A moment bootstrap for the ionic Hubbard model on the Kekulé honeycomb lattice at n = 1

Spin-½ electrons move on an infinite two-dimensional lattice with sites A, B, C, D, E and F in each cell. Each cell's bonds, with the far end's cell offset in brackets, are of two types:
  α (in hexagons): A–B, A–F, B–C, C–D, D–E, E–F, with t = 1
  β (between hexagons): A–D(1,0), B–E(0,1), F–C(1,−1), with t = 0.7
Each site has three bonds.

  H = −Σ_bonds t T_ij + Σ_sites [(U/2) q_i² + ε q_i],

with T_ij = Σ_σ (c†_iσ c_jσ + h.c.) and q_i = n_i − 1. Here U = 8; ε = 2 on A, C and E; ε = −2 on B, D and F. There is n = 1 electron per site, and e is the ground-state energy per site. Which families of operators raise the lower bound on e most?

Bounds on e are rounded outwards (lower ones down, upper ones up). Gaps and percentages come from the rounded bounds.

For any operators O_a, the matrix ⟨O_a† O_b⟩ is positive semidefinite. The expectation values (moments) of a ground state averaged over the symmetries of H, particle–hole included, obey this. So the least energy of all symmetric moments that do, and that have the given density, is a lower bound, which a sum of squares certifies. Sites are named by position, so B10 is site B of cell (1,0). The equations of motion
  [c↑(A00), H] = 2 c↑(A00) + 8(n↓(A00) − ½) c↑(A00) − [c↑(B00) + c↑(F00)] − 0.7 c↑(D10),
  [c↑(B00), H] = −[c↑(A00) + c↑(C00)] − 2 c↑(B00) + 8(n↓(B00) − ½) c↑(B00) − 0.7 c↑(E01)
suggest which O to try.

Positive density matrices on single bonds, kept throughout, give e ≥ −1.5202. At that optimum the amplitudes g = ⟨c†_i↑ c_j↑⟩ around site A have Σg² = 3 × 0.4144² ≈ 0.515, above Pauli's limit ⟨n↑⟩(1 − ⟨n↑⟩) = 0.415 × 0.585 ≈ 0.243. Operators are taken from windows: those of radius 0 to 2, counted in bonds, around the sites A00 B00 C00 hold 3, 8 and 17 sites. Taking as O every c_i and c†_i in the largest window gives −1.2056. That optimum has Σg² = 3 × 0.267² ≈ 0.214. The site is empty, spin up, spin down or doubly occupied with probabilities 0.08317, 0.45249, 0.45249 and 0.01185, for which Cauchy–Schwarz allows 0.45249(√0.08317 + √0.01185)² ≈ 0.071, so no state has these moments. Adding b_iσ = (2n_i,−σ − 1)c_iσ gives −0.6193. With windows of radius 0, 1 and 2 this bound is −1.0499, −0.6370 and −0.6193.

Upper bounds come from trial states. Uncorrelated sites, filled at random so as to minimize just the on-site terms, have energy 0. A Hartree–Fock state (local spins up to 0.44, hardly any net spin) gives e ≤ −0.3753. Separate strips holding 8/9 of the bonds, in matrix-product states of bond dimension 120, give e ≤ −0.4514. A gap is the distance from a lower bound to −0.4514, relative to the energy 0.4514 gained over the uncorrelated sites.

Each round now tries every remaining family and keeps the best. One-site operators fill the window of radius 2, and the others that of radius 1, which has 7 bonds. Here a pair i, j is a bond; l is two bonds from i; S is the spin. Adjoints and all spin components are included. The 4-site ρ is the density matrix of the sites A00 B00 C00 E01. A ground state also has ⟨[H, O]⟩ = 0, which is tried for number-conserving O of low degree whose equation needs no new moments. Trials above a size limit were skipped. Each entry is the rise of the rounded lower bound, in percent of the distance 0.1679 from −0.6193 to the upper bound, and 0 stands for anything under 0.05.
family | new moments at first | round 1 | round 2 | round 3 | round 4 | round 5 | round 6
{n_i, n_i², S_i, c†_i c_j} | 171 | 0 | 0 | 0 | 0.1 | 0.1 | 0.1
{c_i c_i, c_i c_j} | 54 | 0 | 0 | 0 | 0 | 0 | 0
q_i c_j | 107 | 15.7 | 0.5 | 1.2 | 0.4 | 0.4 | kept
S_i c_j | 126 | 44.5 | kept | kept | kept | kept | kept
c†_i c_j c_j | 106 | 1.8 | 0.8 | 0.5 | 0.1 | 0.4 | 0.3
S_i S_j | 22 | 0 | 0 | 0 | 0 | 0 | 0
q_i q_j | 10 | 0 | 0 | 0 | 0 | 0 | 0
S_i b_j | 126 | 25.1 | 10.9 | kept | kept | kept | kept
q_i b_j | 107 | 8.5 | 0.3 | 0.6 | 0.2 | 0.2 | 0.2
q_i c_l | 177 | 0.5 | 0.4 | 0.4 | 0.3 | 0.3 | not tried
S_i c_l | 214 | 8.2 | 6.7 | 6.7 | kept | kept | kept
S_i S_l | 43 | 0 | 0 | 0 | 0 | 0 | 0
4-site ρ | 491 | 28.6 | 2.6 | 4.1 | 1.3 | kept | kept
⟨[H, O]⟩ = 0 | 0 | 0.4 | 0.4 | 0.5 | 0.4 | 0.4 | 0.4
Once S_i b_j is in, the gain from q_i c_j grows from 0.5% to 1.2%. Most of what 4-site ρ offered in round 1 is also supplied by S_i c_j. Most of what q_i c_j offered in round 1 is also supplied by S_i c_j.

In the ladder each row adds to those above it. The last columns are some uncertified means at one optimum. Sums and limits use their unrounded values.
added | moments | largest matrix | seconds for this solve alone | lower bound | gap | q_i² on A, C and E | q_i² on B, D and F | T_ij on α | T_ij on β | S_i·S_j on β | Σg² | its Cauchy–Schwarz limit
bonds only | 18 | 4 | <0.1 | −1.5202 | 237% | 0.264 | 0.264 | 1.658 | 1.658 | −0.552 | 0.515 | 0.172
c_i | 36 | 17 | <0.1 | −1.2056 | 167% | 0.095 | 0.095 | 1.069 | 1.069 | −0.679 | 0.214 | 0.071
b_i | 81 | 34 | <0.1 | −0.6193 | 37% | 0.152 | 0.152 | 0.814 | 0.546 | −0.397 | 0.101 | 0.108
S_i c_j | 207 | 48 | 0.1 | −0.5446 | 21% | 0.161 | 0.161 | 0.785 | 0.502 | −0.208 | 0.093 | 0.115
S_i b_j | 385 | 62 | 0.4 | −0.5263 | 17% | 0.167 | 0.167 | 0.785 | 0.495 | −0.201 | 0.092 | 0.119
S_i c_l | 752 | 82 | 1 | −0.5151 | 14% | 0.166 | 0.166 | 0.775 | 0.479 | −0.176 | 0.089 | 0.118
4-site ρ | 1172 | 82 | 2 | −0.5130 | 14% | 0.164 | 0.164 | 0.772 | 0.475 | −0.176 | 0.089 | 0.117
q_i c_j | 1361 | 96 | 3 | −0.5123 | 13% | 0.164 | 0.164 | 0.770 | 0.475 | −0.177 | 0.088 | 0.117
⟨[H, O]⟩ = 0 | 1361 | 96 | 3 | −0.5116 | 13% | 0.165 | 0.165 | 0.773 | 0.467 | −0.173 | 0.088 | 0.117
A spin with three neighbours has Σ_j S_i·S_j ≥ −1.25. In the row 'b_i', site A holds a spin with probability 0.849, which allows −1.061, yet the sum is −1.392. The later rows respect this to 0.01 at that site.

From the bound −0.5116 after round 6, leaving out c_i costs 0.0370; b_i costs 0.0205; S_i b_j costs 0.0138; S_i c_j costs 0.0138; S_i c_l costs 0.0066; 4-site ρ costs 0.0024; q_i c_j costs 0.0007; ⟨[H, O]⟩ = 0 costs 0.0007.

The gap 0.0602 of the best bound splits among the terms of H by the difference of their uncertified means:
term | coefficient per site | mean in the bound | in the best trial state | part of the gap
q_i² on A, C and E | 2 | 0.16467 | 0.14537 | −0.0386
q_i on A, C and E | 1 | −0.11674 | −0.10356 | 0.0132
q_i² on B, D and F | 2 | 0.16467 | 0.14537 | −0.0386
q_i on B, D and F | −1 | 0.11674 | 0.10356 | 0.0132
T_ij on α bonds | −1 | 0.77312 | 0.76410 | 0.0090
T_ij on β bonds | −0.35 | 0.46747 | 0.17633 | 0.1019
These approximate parts add up to 0.0601.

Result: −0.5116 ≤ e ≤ −0.4514, a gap of 13%. The best mean-field energy found, −0.3753, is too high by 0.0761 to 0.1363.